Covering a molecule with small reduced density matrices: 8 electrons in 8 orbitals of FeH⁻ at 2.75 Å

FeH⁻, with its nuclei 2.75 Å apart along z. We keep 8 electrons in 8 localized ROHF/def2-SVP orbitals of the triplet, and freeze the other 20. Filled in the mean field: 1 = d(Fe), 2 = d′(Fe), 3 = s(Fe). Half filled: 4 = d′′(Fe), 5 = d′′′(Fe). Empty: 6 = outer s(Fe), 7 = outer d(Fe), 8 = outer d′(Fe). Outer orbitals lie beyond the valence shells.

H = Σ h_pq E_pq + ½ Σ (pq|rs)(E_pq E_rs − δ_qr E_ps), where E_pq = a_p†a_q + b_p†b_q, and a and b annihilate up and down electrons. Our bounds are for this finite model, defined by these rounded integrals, with h_pq = h_qp, (pq|rs) = (qp|rs) = (rs|pq) and all others zero. Repulsion integrals under 8 were replaced by their mean field. All energies are in millihartree.
h11 = −5300, h22 = −5300, h33 = −2380, h44 = −5329, h55 = −5329, h66 = −1681, h77 = −2657, h88 = −2657, h14 = 13, h15 = 6, h17 = 1047, h18 = −98, h24 = 6, h25 = −13, h27 = 98, h28 = 1047, h36 = 756, h47 = −13, h48 = 2, h57 = 2, h58 = 13
(11|11) = 914, (11|22) = 835, (11|33) = 339, (11|44) = 852, (11|55) = 857, (11|66) = 266, (11|77) = 617, (11|88) = 578, (22|22) = 914, (22|33) = 339, (22|44) = 857, (22|55) = 852, (22|66) = 266, (22|77) = 578, (22|88) = 617, (33|33) = 265, (33|44) = 340, (33|55) = 340, (33|66) = 205, (33|77) = 318, (33|88) = 318, (44|44) = 926, (44|55) = 868, (44|66) = 267, (44|77) = 586, (44|88) = 590, (55|55) = 926, (55|66) = 267, (55|77) = 590, (55|88) = 586, (66|66) = 174, (66|77) = 244, (66|88) = 244, (77|77) = 504, (77|88) = 460, (88|88) = 504
(12|12) = 39, (14|14) = 34, (15|15) = 31, (17|17) = 126, (18|18) = 14, (24|24) = 31, (25|25) = 34, (27|27) = 14, (28|28) = 126, (36|36) = 31, (37|37) = 22, (38|38) = 22, (45|45) = 29, (47|47) = 11, (48|48) = 10, (57|57) = 10, (58|58) = 11, (67|67) = 12, (68|68) = 12, (78|78) = 22
(11|17) = −224, (11|18) = 21, (11|27) = −19, (11|28) = −199, (11|36) = −117, (11|38) = −10, (11|68) = 10, (22|17) = −199, (22|18) = 19, (22|27) = −21, (22|28) = −224, (22|36) = −117, (22|38) = 11, (22|68) = −9, (33|17) = −13, (33|28) = −13, (33|36) = −53, (44|15) = −9, (44|17) = −205, (44|18) = 21, (44|25) = 14, (44|27) = −18, (44|28) = −207, (44|36) = −117, (44|47) = 8, (44|58) = −12, (55|14) = −14, (55|17) = −207, (55|18) = 18, (55|24) = −9, (55|27) = −21, (55|28) = −205, (55|36) = −117, (55|47) = 12, (55|58) = −8, (66|17) = −14, (66|28) = −14, (66|36) = −31, (77|17) = −90, (77|18) = 9, (77|27) = −9, (77|28) = −91, (77|36) = −95, (77|38) = −16, (77|68) = 13, (88|17) = −91, (88|18) = 9, (88|27) = −9, (88|28) = −90, (88|36) = −95, (88|38) = 17, (88|68) = −13
(12|18) = −12, (12|27) = −12, (12|37) = −11, (12|67) = 9, (12|78) = 20, (13|37) = 9, (14|47) = −11, (15|24) = −8, (15|45) = 8, (15|57) = −10, (17|18) = −11, (17|27) = 11, (17|28) = 101, (17|36) = 13, (18|27) = 12, (18|28) = −11, (23|38) = 9, (24|45) = −8, (24|48) = −10, (25|58) = −11, (27|28) = 11, (28|36) = 13, (37|67) = −16, (37|78) = −16, (38|68) = −16, (67|78) = 13

We want to raise a lower bound on the energy E of the lowest triplet by treating small clusters of orbitals exactly. Which clusters should they be, and how much does it matter that they agree where they overlap? The variational 2-RDM (two-electron reduced density matrix) lower bound, or bootstrap, is a semidefinite program. Its unknowns are the one- and two-body moments (expectation values), and it minimizes ⟨H⟩ under conditions that the true state meets. The moments that it finds, the minimizer, need not be those of any state. They can be taken real, and averaged over spin rotations. For an open shell, averaging over rotations makes the program smaller but the bound weaker. We start with the sum rules ⟨N⟩ = 8, ⟨E_pq N⟩ = 8⟨E_pq⟩ and ⟨S²⟩ = 2, and with ⟨O†O⟩ ≥ 0 for every O that removes two electrons (the P condition), adds two (Q) or moves one (G). At each step we try several further conditions, and keep the cheapest that gains at least nine tenths as much as the best.

For orbital 1, say, α1 = a1†a1, β1 = b1†b1, α1′ = 1 − α1, n1 = E11, q1 = n1 − 1, S1 is its spin, and s1 and d1 project on single and double occupation. A configuration lists the number of electrons in each orbital. The upper bound comes from a truncated configuration-interaction (CI) trial state, here CISD (up to two electrons moved from 22211000), at −19673.812. Its main configurations, with their weights rounded down, are 22211000 96.1%, 11222000 1.2%, 12212000 0.52%, 21221000 0.52%, 22011200 0.41%, 11211011 0.34%. We build several such states with the help of full CI, which is affordable here, and pick one with a small error. Full CI also guides the search, by showing how much is left to gain. Numbers are computed in floating point unless they are called proved. Proved bounds are rounded outwards. Unproved energies and gains can be off by 1 in their last digit, as we round them so that they add up. Working uses the printed numbers, an expectation value given without working uses the unrounded moments, and a 0 may be a small number rounded.

Step 1. P, Q and G give −19681.735, which leaves a gap of 7.923. We show a few of the moments, rounded, in units of 10⁻⁴. We mostly pick ones that differ a lot from the trial state's, or that a test below depends on.
moment | meaning | trial state | minimizer
d7 | outer d(Fe) doubly occupied | 18 | 47
d8 | outer d′(Fe) doubly occupied | 18 | 47
s4 | d′′(Fe) singly occupied | 9808 | 9434
s5 | d′′′(Fe) singly occupied | 9808 | 9435
S1·S7 | spin correlation of d(Fe) and outer d(Fe) | −26 | −29
E71² | a pair from d(Fe) to outer d(Fe) | −811 | −967
E71E82 | electrons from d(Fe) to outer d(Fe) and from d′(Fe) to outer d′(Fe) | −1145 | −1332
Against the trial state, the minimizer changes the terms of H that move no electrons by +10.05. Among the others, it saves most on moving two electrons from d(Fe) and d′(Fe) to outer d(Fe) and outer d′(Fe) (−3.54), then a pair from d(Fe) to outer d(Fe) (−1.96), then a pair from d′(Fe) to outer d′(Fe) (−1.96).

Erdahl's T1 condition is ⟨O†O + OO†⟩ ≥ 0 for any sum O of products of three annihilators. The three-body terms cancel. T2 is like T1, but for products of a creator followed by two annihilators. The negative eigenvalues of the whole T1 matrix, over spin orbitals, add up to −843 in those units, with most weight on products of the orbitals 238 (8%), 137 (8%), 127 (5%) and 356 (5%). Those of T2 add up to −4191, led by 8†28 (4%), 7†17 (3%), 7†27 (2%) and 8†18 (2%).

To find the numbered tests, we scan thousands of simple inequalities at the minimizer, and pick a few that it breaks, favouring short ones with a large estimated gain.

(1) X = β1′ + α7 + α8 − β7 − β8 takes integer values, so X(X − 1) ≥ 0.
⟨½X(X − 1)⟩ = ⟨β7 + β8 + β1′α7 − β1′β7 + β1′α8 − β1′β8 − α7β7 + α7α8 − β7α8 − α7β8 + β7β8 − α8β8⟩ = 55 + 55 + 35 − 54 + 18 − 14 − 47 + 10 − 16 − 16 + 10 − 47 = −11, which is impossible. The trial state gives 19.4.

(2) W = 2 S1·S7 + S7·S8 vanishes unless outer d(Fe) has an unpaired electron. If only orbital 1 has one too, W ≥ −3/2, and if only 8 has, W ≥ −¾. If both have, W is ¾ in the quartet and −¾ ± ½√3 in the doublets. So, rounding down, W ≥ −(13/8) s7.
⟨(13/8) s7 + 2 S1·S7 + S7·S8⟩ = (13/8)(16) + 2(−29) + (−9) = −41, which is impossible. The trial state gives 8.9.

We can ask that a few orbitals have a positive reduced density matrix, with only the electron numbers and spins that the other orbitals can complete. Its higher moments are new unknowns, shared with any other condition on those orbitals.
A condition's cost is its number of Lagrange multipliers: one for an equation or inequality, and r(r + 1)/2 for each spin block with r rows, which makes 6304 for P, Q and G. Its least eigenvalue is that of its matrix at the current minimizer, in the moments' units, with a row for each distinct product of operators. Its gain is the rise in the bound when we add it and solve again. A density matrix has a row for each allowed state. Higher moments are chosen to make the least eigenvalue as large as possible, even where kept conditions share them.
We rank the small sets of orbitals by an estimate of their gain, and try the leading ones and a few others.
condition | cost | least eigenvalue | gain
density matrix of {1,5,7} | 105 | −1.4 | 0.490
density matrix of {1,7,8} | 105 | −0.88 | 0.570
density matrix of {2,7,8} | 105 | −0.88 | 0.554
density matrix of {3,5,8} | 105 | −2.4 | 0.005
We keep the density matrix of {1,7,8}, and the gap falls to 7.353.

T2′ extends T2 by letting each of its two squares add its own single annihilators, on any of the same orbitals, to O. Braces limit O to some orbitals. Doublet or quartet limits O to that spin. Occupation probabilities are only the diagonal of a density matrix: each pattern of up and down electrons on the orbitals gets a nonnegative probability. Three-positivity is ⟨O†O⟩ ≥ 0 for every O with terms of degree one and three, with the three-body moments as new unknowns.
How much of that density matrix was needed? Each of these follows from it, and is tried in its place.
condition | cost | least eigenvalue | gain | part of its gain
occupation probabilities of {1,7,8} | 36 | −0.71 | 0.205 | 36%
T1 on {1,7,8} | 37 | −4.3 | 0.003 | 1%
quartet T2 on {1,7,8} | 45 | −14 | 0.331 | 58%
density matrices of {1,7}, {1,8} and {7,8} | 45 | −2.9 | 0.170 | 30%
T2′ on {1,7,8} | 606 | −14 | 0.398 | 70%
T1 on {1,7,8} plus T2′ on {1,7,8} | 643 | – | 0.411 | 72%
three-positivity on {1,7,8} | 1094 | −7.2 | 0.527 | 92%

Step 2.
moment | meaning | trial state | minimizer
d8 | outer d′(Fe) doubly occupied | 18 | 49
q5 | excess electrons in d′′′(Fe) | 192 | 534
s5 | d′′′(Fe) singly occupied | 9808 | 9462
S2·S8 | spin correlation of d′(Fe) and outer d′(Fe) | −26 | −27
E82² | a pair from d′(Fe) to outer d′(Fe) | −811 | −1003

(3) The spin of d′(Fe) can couple to outer d′(Fe) only while that holds one electron, and S2·S8 is −¾ in a singlet and ¼ in a triplet. So S2·S8 ≥ −¾ s8.
⟨¾ s8 + S2·S8⟩ = ¾(9) + (−27) = −20.25, which is impossible. The trial state gives 4.5.

An independent density matrix keeps its higher moments to itself, which matters only if it has two or more orbitals in common with another.
condition | cost | least eigenvalue | gain if independent | gain
density matrix of {2,8} | 15 | −3.4 | – | 0.235
density matrix of {1,5,7} | 105 | −0.97 | 0.302 | 0.340
density matrix of {2,3,8} | 105 | −1.2 | – | 0.717
density matrix of {2,4,8} | 105 | −1.6 | – | 0.617
density matrix of {2,5,8} | 105 | −1.5 | – | 0.639
density matrix of {2,6,8} | 105 | −1.1 | – | 0.351
density matrix of {2,7,8} | 105 | −0.92 | 0.460 | 0.461
We keep the density matrix of {2,3,8}, and the gap falls to 6.636.

Step 3.
moment | meaning | trial state | minimizer
d7 | outer d(Fe) doubly occupied | 18 | 39
q5 | excess electrons in d′′′(Fe) | 192 | 505
s5 | d′′′(Fe) singly occupied | 9808 | 9491
E82² | a pair from d′(Fe) to outer d′(Fe) | −811 | −993
E41E74 | electrons from d(Fe) to d′′(Fe) and from d′′(Fe) to outer d(Fe) | 124 | 581

The negative eigenvalues of T1 add up to −673, led by 157 (8%), 128 (6%), 346 (6%) and 127 (6%). Those of T2 add up to −3181, led by 7†17 (4%), 8†28 (2%), 3†13 (2%) and 7†47 (2%).

(4) This tests the amplitude for moving an electron from d(Fe) to outer d(Fe) with the T2 operators u = b7†a1a7 and v = b4†a4a7, writing (u,v) for ⟨u†v + vu†⟩.
(u,u) = ⟨α1α7β7′ + α1′α7′β7⟩ = ⟨α7 − α1′α7 + α1′β7 − α7β7⟩ = 54 − 54 + 40 − 39 = 1
(v,v) = ⟨α4β4′α7 + α4′β4α7′⟩ = ⟨β4 − α4β4 + α4α7 − β4α7⟩ = 5247 − 497 + 35 − 46 = 4739
(u,v) = ⟨−a4†b7†b4a1⟩ = −213
For O = 20u + v, (O,O) = 400(1) + 4739 + 40(−213) = −3381, which is impossible. The trial state gives 3608.

condition | cost | least eigenvalue | gain if independent | gain
density matrix of {1,4,7} | 105 | −1.2 | 0.446 | 0.473
density matrix of {1,5,7} | 105 | −1.1 | 0.391 | 0.415
density matrix of {2,3,5} | 105 | −1.8 | 0.002 | 0.002
density matrix of {2,4,8} | 105 | −1.0 | 0.194 | 0.278
density matrix of {2,5,8} | 105 | −0.81 | 0.220 | 0.311
We keep the density matrix of {1,4,7}, and the gap falls to 6.163.

Step 4.
moment | meaning | trial state | minimizer
d7 | outer d(Fe) doubly occupied | 18 | 34
q5 | excess electrons in d′′′(Fe) | 192 | 518
s5 | d′′′(Fe) singly occupied | 9808 | 9477
E51E75 | electrons from d(Fe) to d′′′(Fe) and from d′′′(Fe) to outer d(Fe) | 120 | 604
E71E82 | electrons from d(Fe) to outer d(Fe) and from d′(Fe) to outer d′(Fe) | −1145 | −1255
Against the trial state, the minimizer changes the terms of H that move no electrons by +8.61. Among the others, it saves most on moving two electrons from d(Fe) and d′(Fe) to outer d(Fe) and outer d′(Fe) (−2.25), then a pair from d′(Fe) to outer d′(Fe) (−2.03), then a pair from d(Fe) to outer d(Fe) (−1.68).

(5) This tests the amplitude for moving an electron from d(Fe) to outer d(Fe) with the T2 operators u = b7†a1a7 and v = b5†a5a7.
(u,u) = ⟨α1α7β7′ + α1′α7′β7⟩ = ⟨α7 − α1′α7 + α1′β7 − α7β7⟩ = 52 − 51 + 35 − 34 = 2
(v,v) = ⟨α5β5′α7 + α5′β5α7′⟩ = ⟨β5 − α5β5 + α5α7 − β5α7⟩ = 5259 − 521 + 32 − 43 = 4727
(u,v) = ⟨−a5†b7†b5a1⟩ = −218
For O = 20u + v, (O,O) = 400(2) + 4727 + 40(−218) = −3193, which is impossible. The trial state gives 3677.

condition | cost | least eigenvalue | gain if independent | gain
density matrix of {1,5,7} | 105 | −1.0 | 0.327 | 0.337
density matrix of {2,4,8} | 105 | −0.84 | 0.301 | 0.431
density matrix of {2,5,8} | 105 | −0.88 | 0.159 | 0.274
density matrix of {4,5,7} | 105 | −0.07 | 0.001 | 0.013
The last addition has raised the gain of the density matrix of {2,4,8} from 0.278 to 0.431. We keep the density matrix of {2,4,8}, and the gap falls to 5.732.

In one more step we solve with 5 conditions, but the one that we would keep narrows the gap by only 5%. We stop without it.

These four additions cost 420. Leaving out each addition in turn would lose 0.151, 0.443, 0.626 and 0.431. For comparison, P, Q and G would leave 6.050 with all of T1 at a cost of 15792, or 1.202 with all of T2′ at a cost of 164856.

For the member of the multiplet with Sz = S, which S₊ annihilates, instead of the average over rotations, P, Q and G alone would cost 18200 and leave an energy gap of 4.454.

For the conditions that we kept, the Lagrange multipliers write H as a constant plus terms with nonnegative expectation values (a sum-of-squares certificate, too long to print). Rounding them and the trial state, checking in exact arithmetic and rounding the result outwards proves −19679.544 ≤ E ≤ −19673.812.
Evaluating the certificate in the trial state shows where the remaining gap is, rounded so as to add up: 0.868 in P, 0.505 in Q, 3.747 in G, 0.121 in the density matrix of {1,7,8}, 0.108 in the density matrix of {2,3,8}, 0.182 in the density matrix of {1,4,7} and 0.201 in the density matrix of {2,4,8}. Full CI gives −19674.806, so 0.994 of the gap is the trial state's own error.